Vibrational levels v = 0 to 6 of ²³Na²⁰⁹Bi

The ³Σ⁻ state of ²³Na²⁰⁹Bi, not rotating and with electron spin ignored, is modelled in cm⁻¹ on the whole line by

H = −0.7501 d²/dx² + V, V = 11440y² + 700y⁴ + 300y⁵ + 600y⁶, y = 1 − e⁻ˣ < 1.

Here x = 0.96(r − 3.025) for a bond length r in Å, and the reduced mass 20.711 u gives the kinetic coefficient K = 0.7501. V was fitted to CCSD(T)/def2-TZVPP energies from 2.65 to 3.48 Å (rms error 0.2 cm⁻¹ about its unrounded minimum) and made to keep a single well outside that range; the rounded numbers define H.

Enclose the eigenvalues E₀ < … < E₆. Could a single Morse curve have these 7 levels? All claims are about this model, not about experiment.

Bounds, including derived ones and any figure marked "at least", are rounded outwards (lower ones down, upper ones up). Unless stated otherwise, widths and differences come from the printed numbers.

A lower bound on E₆ from a trial function needs one on E₇ first. The Morse curve M = 11500y² − 2 lies under V, since V − M ≈ 2 − 60y² + 700y⁴ + 300y⁵ + 600y⁶ is never negative for y ≤ 1 (Sturm's theorem). Its levels, 185.7541(v + ½) − 0.7501(v + ½)² − 2, are lower bounds by the min–max principle: E₀ ≥ 90.6, E₁ ≥ 274.9, E₂ ≥ 457.6, E₃ ≥ 638.9, E₄ ≥ 818.7, E₅ ≥ 996.9, E₆ ≥ 1173.7 and E₇ ≥ 1348.9.

As trial functions take φ_v = exp(−(123.41 − v)x − 123.9e⁻ˣ) L_v^(246.82 − 2v)(247.8e⁻ˣ), with L a Laguerre polynomial. They are the eigenfunctions of a Morse curve close to 11515(y + 8.07×10⁻⁵)², and their mean energies ε and variances σ² are rational. Kato's inequalities, ε − σ²/(β − ε) ≤ E_v ≤ ε + σ²/(ε − α) for E_(v−1) ≤ α < ε < β ≤ E_(v+1), pass each level's best bound so far to its neighbour. Going down, the first step is 1175.734019 − 1.1841/(1348.9 − 1175.734019) for E₆. Going up from E₀ ≤ 92.48214, the first step is 276.392394 + 0.27270/183.910254 for E₁.

v | ε | σ² | lower | upper
0 | 92.482131 | 0.1253 | 92.48144 | 92.48214
1 | 276.392394 | 0.27270 | 276.39089 | 276.39388
2 | 458.947975 | 0.45821 | 458.94544 | 458.95049
3 | 640.154527 | 0.55534 | 640.15143 | 640.15760
4 | 820.017534 | 0.57417 | 820.01431 | 820.02073
5 | 998.542314 | 0.67557 | 998.53850 | 998.54610
6 | 1175.734019 | 1.1841 | 1175.72718 | 1175.74071

Lehmann's method uses all functions at once: if (H − λ)(H − 1348.9) is negative on a j-dimensional space, at least j levels lie between λ and 1348.9, and as at most 7 lie below that, E_(7−j) > λ. Take exp(−(117.41 + k)x − 123.9e⁻ˣ) for k = 0, …, N − 1, which span φ₀ to φ₆ at N = 7. With Ritz values from above, the widths for some of the levels, in parts per million of the fundamental (183.9 cm⁻¹), are as follows. The first row is the table above, and the others are taken before rounding. Only the first row's time includes optimizing the exponents.

functions | E₀ | E₁ | E₃ | E₄ | E₅ | E₆ | time
one each | 3.8 | 16 | 34 | 35 | 41 | 74 | 700 ms
N = 7 | <0.001 | 0.0036 | 0.57 | 2.9 | 7.7 | 33 | 7 ms
N = 11 | <0.001 | <0.001 | <0.001 | <0.001 | 0.0021 | 2.0 | 10 ms
N = 15 | <0.001 | <0.001 | <0.001 | <0.001 | <0.001 | <0.001 | 10 ms

For v = 4, ε is provably below E_v (by 0.00020), so the mean alone would have been a false upper bound. The best of these enclosures for ²³Na²⁰⁹Bi, rounded outwards, are:

v | E_v | E_v − 2E_(v−1) + E_(v−2)
0 | [92.48173, 92.48174] | –
1 | [276.39172, 276.39173] | –
2 | [458.94754, 458.94755] | [−1.35419, −1.35415]
3 | [640.15452, 640.15453] | [−1.34886, −1.34882]
4 | [820.01773, 820.01774] | [−1.34379, −1.34375]
5 | [998.54204, 998.54205] | [−1.33892, −1.33888]
6 | [1175.73211, 1175.73212] | [−1.33426, −1.33422]

A Morse spectrum has equal second differences, so these levels are not one. Extrapolating it from the lowest three gives 15E₂ − 24E₁ + 10E₀ for v = 6. That lies in [1175.62888, 1175.62937], and is too low by at least 0.10 cm⁻¹.

Gaps and ratios use the printed bounds unless stated. Intermediate decimals and uncertified values are each rounded from full precision.